Quantum Max Cut on a polyhedron of 7 triangles, 3 quadrilaterals and 1 nonagon

On 12 qubits, hᵢⱼ = (1 − SWAPᵢⱼ)/2 projects on a singlet. Bound the top eigenvalue λ of Σ hᵢⱼ over the 21 edges 1–2, 1–8, 1–10, 2–3, 2–8, 3–4, 3–8, 4–5, 4–7, 5–6, 5–7, 6–7, 6–12, 7–8, 7–9, 8–9, 9–10, 9–11, 9–12, 10–11, 11–12.

Bounds are rounded outwards (lower ones down, upper ones up). Percentages come from the printed bounds, and the share of λ that the matching achieves is rounded down.

Any state's score bounds λ from below. A maximum cut, {1,3,5,7,11,12} | {2,4,6,8,9,10}, misses 2–8, 5–7, 8–9, 9–10, 11–12, and scores 16/2 as a product state. Singlets on the matching 1–10, 2–8, 3–4, 5–7, 6–12, 9–11 leave 1/4 on the other edges, and score 6 + 15/4 = 9.75.

From above, a star of d edges has Σh ≤ (d+1)/2, so the positive parts of 2⟨h⟩ − 1 form a fractional matching. Its dual, yᵢ + yⱼ ≥ 1 with y = 1/2 on every vertex, gives λ ≤ (21 + 6)/2 = 13.5.

Squares of Hermitian operators are nonnegative, and expand by h² = h and {hᵢⱼ, hᵢₖ} = (hᵢⱼ + hᵢₖ − hⱼₖ)/2. Images are under the 6 symmetries generated by (1 3)(4 10)(5 11)(6 12)(7 9) and (1 4 12)(2 5 11)(3 6 10)(7 9 8).
  (7 − 4(h₁,₂ + h₁,₈) − 3h₁,₁₀)² = 49 − 26(h₁,₂ + h₁,₈) − 21h₁,₁₀ − 8h₂,₈ − 6(h₂,₁₀ + h₈,₁₀), weight 1, 6 images
  (9 − 5(h₁,₂ + h₁,₈) − 3h₁,₁₀)² = 81 − 45(h₁,₂ + h₁,₈) − 30h₁,₁₀ − 12.5h₂,₈ − 7.5(h₂,₁₀ + h₈,₁₀), weight 1, 6 images
  (3 − 2(h₁,₂ + h₁,₈ + h₂,₈))² = 9 − 6(h₁,₂ + h₁,₈ + h₂,₈), weight 5, 6 images
  (3 − 2(h₇,₈ + h₇,₉ + h₈,₉))² = 9 − 6(h₇,₈ + h₇,₉ + h₈,₉), weight 17
The weighted sum is ≥ 0, with constant 6×49 + 6×81 + 6×5×9 + 17×9 = 1203. Dropping non-edges, each coefficient of −h should reach 101:
  1–2, 2–3, 4–5, 5–6, 10–11, 11–12: 26 + 45 + 5×6 = 101
  1–8, 3–8, 4–7, 6–7, 9–10, 9–12: 26 + 45 + 5×6 = 101
  1–10, 3–4, 6–12: 2×21 + 2×30 = 102
  2–8, 5–7, 9–11: 2×8 + 2×12.5 + 2×5×6 = 101
  7–8, 7–9, 8–9: 17×6 = 102
So λ ≤ 1203/101 < 11.9109.

Diagonalization certifies 11.19443 ≤ λ ≤ 11.19444. Measured from the lower end, the stars are 21% off and these squares 6.4%. At level k of a hierarchy, a semidefinite program finds the best sum of squares of degree-k polynomials in Paulis or swaps:
  Pauli level 1 (14 moments): λ ≤ 14.7722, 32% off
  swap level 1 (279 moments): λ ≤ 11.4463, 2.2% off
  Pauli level 2 (279 moments, 0.2 s): λ ≤ 11.2646, 0.63% off
  swap level 1 plus products of two edges (1347 moments, 4 s): λ ≤ 11.19444, <0.001% off

Uncertified ⟨h⟩ at swap level 1 (in brackets, the top eigenstate), for one edge of each symmetry class: 0.70 (0.73) on 1–2, 0.61 (0.67) on 1–8, 0.58 (0.49) on 1–10, 0.12 (0.02) on 2–8, 0.49 (0.44) on 7–8.

Total spin 6 scores 0. For each lower total spin S, the top eigenvalue, and its bound from swap level 1 with ⟨hS²⟩ = S(S+1)⟨h⟩ imposed:
  S = 5, irrep [11,1], dimension 12 − 1 = 11: x/2 ≈ 3.350, where x³ − 14x² + 61x − 81 = 0; bound 3.427
  S = 4, irrep [10,2], dimension 66 − 12 = 54: 5.834; bound 6.253
  S = 3, irrep [9,3], dimension 220 − 66 = 154: 7.974; bound 8.449
  S = 2, irrep [8,4], dimension 495 − 220 = 275: 9.551; bound 10.037
  S = 1, irrep [7,5], dimension 792 − 495 = 297: 10.452; bound 11.049
  S = 0, irrep [6,6], dimension 924 − 792 = 132: 11.194; bound 11.431
Only S = 0 has a bound reaching λ.

By the printed squares alone, the matching achieves 9.75/11.9109 ≥ 81.8% of λ.